Classical spins with Dzyaloshinskii–Moriya terms on the honeycomb lattice, with J₁, D₁ and J₃

The infinite honeycomb lattice consists of the integer points (x, y) with x − y not divisible by 3, with metric R² = x² + xy + y². Each site has a classical unit vector S in three dimensions, and each pair of class 1 has the energy J₁ S·S′ + D₁ n·(S×S′) and each pair of class 3 has the energy J₃ S·S′. For the separation (x, y) from S to S′, n is the shortest integer vector along (x + y, −x, −y).

class | R² | example | pairs per site
1 | 1 | (1,0) to (0,1) | 3/2
3 | 4 | (−1,0) to (1,0) | 3/2

Bound the ground-state energy per site, E₀, for (J₁, D₁, J₃) = (−4, −5, −2), (1, −3, −1), (6, 1, 1) and (−4, −3, 1).

Decimal bounds are rounded outwards (lower ones down, upper ones up). Gaps come from the printed bounds.

The Luttinger–Tisza method relaxes |S| = 1 on every site to ⟨|S|²⟩ = 1 on average. The energy is then a quadratic form in Fourier modes, so E₀ ≥ min λ(k), where λ is the lowest eigenvalue of Λ = ½ Σ M e^(ik·r), summed over the separations r from one sublattice to another, with M the matrix of a bond S·MS′. Here k·r = ux + vy, and the sublattices are those of (0,1) and (1,0). The nonzero upper entries are
Λ(1x,2x) = Λ(1y,2y) = Λ(1z,2z) = (1/2)J₁(e^(i(u−v)) + e^(iv) + e^(−iu)) + (1/2)J₃(e^(2iu) + e^(−2iv) + e^(i(−2u+2v)))
Λ(1x,2y) = (1/2)D₁(e^(i(u−v)) − e^(iv))
Λ(1x,2z) = (1/2)D₁(e^(i(u−v)) − e^(−iu))
Λ(1y,2x) = −(1/2)D₁(e^(i(u−v)) − e^(iv))
Λ(1y,2z) = (1/2)D₁(e^(iv) − e^(−iu))
Λ(1z,2x) = −(1/2)D₁(e^(i(u−v)) − e^(−iu))
Λ(1z,2y) = −(1/2)D₁(e^(iv) − e^(−iu))

Symmetric points of the zone, with some exact eigenvalues, are:
k₁ = (0°, 0°): (−3J₁ − 3J₃)/2 (×3), (3J₁ + 3J₃)/2 (×3)
k₂ = (120°, 0°): −3D₁/2 (×2), 0 (×2), 3D₁/2 (×2)
k₃ = (120°, 60°): (J₁ − 3J₃)/2, (3J₃ − J₁)/2, and four more

For (−4, −5, −2), the largest singular value of M is √66 in class 1 and 2 in class 3, so term by term E₀ ≥ −(3/2)·√66 − (3/2)·2 ≥ −15.19.
In floating point, λ = −9, −15/2, −7.1414 at the symmetric points. The least found is −10.5435, at k = (17.3°, −17.3°). A grid of N steps along each reciprocal period misses at most B(2π/N)²/8, where B sums bounds on Λ's second derivatives in those phases. With B = 122/9, the grids N = 8, 64, 8192 (refined only where needed, in interval arithmetic) have the least λ = −10.5203, −10.5429, −10.5435, and so prove E₀ ≥ −11.6, −10.560, −10.5436, in 0.5 s.
Coplanar spins at azimuth k·r + φ on the site at r (one φ for each sublattice), with k = (17.3°, 34.5°), φ = (0°, −3.3°), all at polar angle 90° (as whenever none is given), turning right-handedly about (1,0,−1) and averaged over a common phase, have energies per site, coupling by coupling, of (−5.45619, −3.07256, −2.01476) and E ≤ −10.5435. So −10.5436 ≤ E₀ ≤ −10.5435. Relative to the size of the upper bound, the gaps were 44% (terms) and 0.00095% (Luttinger–Tisza, all from the grid and rounding).

For (1, −3, −1), the largest singular value of M is √19 in class 1 and 1 in class 3, so term by term E₀ ≥ −(3/2)·√19 − (3/2)·1 ≥ −8.04.
Here λ = 0, −9/2, −4.6904 at the symmetric points. The least found is −5.0650, at k = (88.9°, 0°). With B = 20/3, the grids N = 8, 64, 8192 have the least λ = −5.063966, −5.063966, −5.064998, and so prove E₀ ≥ −5.58, −5.0720, −5.0650, in 0.2 s.
Noncoplanar spins, optimized in the 8-site cell with periods (3,0), (−2,4) (directions not listed), have energies (−0.43695, −4.19006, −0.43695) and E ≤ −5.0639. So −5.0650 ≤ E₀ ≤ −5.0639. The gaps were 59% (terms) and 0.022% (Luttinger–Tisza).

For (6, 1, 1), the largest singular value of M is √38 in class 1 and 1 in class 3, so term by term E₀ ≥ −(3/2)·√38 − (3/2)·1 ≥ −10.75.
Here λ = −21/2, −3/2, −2.0616 at the symmetric points. The least found is −10.5748, at k = (4°, −4°). With B = 70/9, the grids N = 8, 64, 8192 have the least λ = −21/2, −10.57444, −10.5748, and so prove E₀ ≥ −11.10, −10.5839, −10.5749, in 0.9 s.
Coplanar spins with k = (4°, 8.1°), φ = (0°, 180°), turning right-handedly about (1,0,−1) and averaged over a common phase, have energies (−8.95509, −0.14957, −1.47017) and E ≤ −10.5748. So −10.5749 ≤ E₀ ≤ −10.5748. The gaps were 1.7% (terms) and 0.00095% (Luttinger–Tisza, all from the grid and rounding).

For (−4, −3, 1), the largest singular value of M is √34 in class 1 and 1 in class 3, so term by term E₀ ≥ −(3/2)·√34 − (3/2)·1 ≥ −10.25.
Here λ = −9/2, −9/2, −11/2 at the symmetric points. The least found is −7.2386, at k = (62.4°, 0°). With B = 26/3, the grids N = 8, 64, 8192 have the least λ = −7.1896, −7.2383, −7.238599, and so prove E₀ ≥ −7.86, −7.249, −7.2386, in 0.3 s.
Noncoplanar spins, optimized in the 34-site cell with periods (3,−3), (7,10) (directions not listed), have energies (−3.7407, −3.3946, −0.1015) and E ≤ −7.2368. So −7.2386 ≤ E₀ ≤ −7.2368. The gaps were 42% (terms) and 0.025% (Luttinger–Tisza).